A lower bound from overlapping impurity models for tetracene in the Hubbard model

The molecule is C₁₈H₁₂, with the SMILES c1ccc2cc3cc4ccccc4cc3cc2c1. Its 18 carbons, numbered in that order, have one π orbital each, and the 21 bonds are 1–2–…–18, 1–18, 4–17, 6–15 and 8–13. The Hamiltonian is H = −t Σ hᵢⱼ + U Σ nᵢ↑nᵢ↓, where hᵢⱼ = Σσ (c†ᵢσ cⱼσ + h.c.) hops along a bond. Here t = 1 and U = 3, so energies are in units of t.

We bound E₀, the lowest energy of this finite lattice model with 18 π electrons, by writing H as small impurity models plus free electrons.

Bounds are rounded outwards (lower ones down, upper ones up). Gaps and their percentages come from the printed numbers.

The Hückel levels are ±2.467, ±2.194, ±1.777, ±1.467, ±1.295, ±1.194, ±1, ±0.777 and ±0.295, so 18 free electrons close a shell below a gap of 0.590. The best determinant found, which breaks spin symmetry with |n↑ − n↓| up to 0.63, gives −12.222 and a matrix-product state of bond dimension 320 gives E₀ ≤ −14.129. The difference, 1.907, serves as the correlation energy.

Let P be the spin-summed density matrix of free electrons at a temperature τ. For τ = 0.7, the best of seven tried for single atoms, the chemical potential is 0.00 and the occupations, each rounded from its full value, are 1.94, 1.92, 1.85, 1.78, 1.73, 1.69, 1.61, 1.50, 1.21, 0.79, 0.50, 0.39, 0.31, 0.27, 0.22, 0.15, 0.08 and 0.06. In P, atom i is tied to just one other orbital, its bath fᵢ ∝ Σ Pᵢⱼcⱼ over j ≠ i. Since 3n↑n↓ = 1.5(n − 1)² + 1.5(n − 1), we take from H, for each atom, the two-orbital piece 1.5(nᵢ − 1)² − vΣσ(c†ᵢσfᵢσ + h.c.), with fᵢ normalized. What remains has no interaction, and the lowest energies of all the parts add up to a lower bound, although the fᵢ overlap. A piece's lowest energy is 0.75 − √(0.5625 + 4v²). Below, fᵢ is row i of 100P, rounded and without its smallest entries, for the first of the equivalent atoms; v is tuned; and the slack is the piece's mean in the symmetry-averaged trial state less its bound.

atoms | fᵢ ∝ | v | energy ≥ | slack
1, 2, 10, 11 | 51c₁₈ + 50c₂ − 9c₄ − 5c₁₆ | 0.58 | −0.6314 | 0.084
3, 9, 12, 18 | 51c₂ + 46c₄ − 10c₁₈ − 4c₆ − 3c₁₆ | 0.51 | −0.5161 | 0.094
4, 8, 13, 17 | 46c₃ + 46c₅ + 42c₁₇ − 9c₁ − 8c₁₅ − 4c₇ | 0.71 | −0.8559 | 0.102
5, 7, 14, 16 | 46c₄ + 46c₆ − 9c₁₆ − 5c₂ − 4c₈ − 3c₁₄ − 3c₁₈ | 0.46 | −0.4370 | 0.125
6, 15 | 46c₅ + 46c₇ + 42c₁₅ − 8c₁₃ − 8c₁₇ − 4c₃ − 4c₉ | 0.65 | −0.7509 | 0.102

The 18 pieces add up to at least −11.2634. H's one-body matrix less theirs has eigenvalues e = ±0.9750, ±0.6691, ±0.3921, ±0.2722, ±0.1332, ±0.1277, ±0.0414, ±0.0027 and ±0.0003, and the remainder is Σ e(n − 1) over those orbitals. With 18 electrons Σ e(n − 1) is at least −5.228, so E₀ ≥ −5.228 − 11.2634 = −16.4914. The 18 pieces' slacks add up to 1.824, which is 77% of the 2.3624 between this and the upper bound. The pieces take so much hopping that the gap at the Fermi level shrinks from 0.590 to almost nothing in the remainder.

With P unrounded, τ sets how far the baths reach. A piece can also be a bond with its baths (orthogonalized to it and each other), any one-body terms and tuned shares of U. Each bound is found and verified in about 0.2 s for atoms and 1.1 s for bonds, and gaps are shares of the correlation energy.

τ | neighbours' share of Σ Pᵢⱼ², i ≠ j | E₀ ≥ from 18 atoms | gap | E₀ ≥ from 21 bonds | gap
0.1 | 85% | −17.979 | 202% | −16.283 | 113%
0.2 | 88% | −17.431 | 173% | −15.894 | 93%
0.3 | 91% | −17.026 | 152% | −15.605 | 77%
0.5 | 95% | −16.572 | 128% | −15.258 | 59%
0.7 | 97% | −16.441 | 121% | −15.078 | 50%
1 | 99% | −16.488 | 124% | −15.018 | 47%
2 | 99.9% | −16.791 | 140% | −15.318 | 62%

At τ = 1, the 30 connected triples with their baths (up to six orbitals, 40 s) give E₀ ≥ −14.682, a gap of 29%. Without baths, the bounds and gaps are −24.931 (566%) for atoms, −21.916 (408%) for bonds, −18.200 (213%) for triples and −16.011 (99%) for connected sets of four. At best, −14.682 ≤ E₀ ≤ −14.129. At other U, the best of those temperatures give:

U | best determinant | E₀ ≤ | τ | E₀ ≥ from atoms | gap | τ | E₀ ≥ from bonds | gap
0.5 | −22.680 | −22.754 | 0.2 | −22.987 | 315% | 0.1 | −22.818 | 86%
1 | −20.430 | −20.726 | 0.3 | −21.369 | 217% | 0.1 | −20.959 | 79%
2 | −15.960 | −17.120 | 0.5 | −18.658 | 133% | 0.7 | −17.767 | 56%
4 | −9.682 | −11.749 | 1 | −14.557 | 136% | 1 | −12.792 | 50%
8 | −5.137 | −6.615 | 2 | −9.472 | 193% | 2 | −7.540 | 63%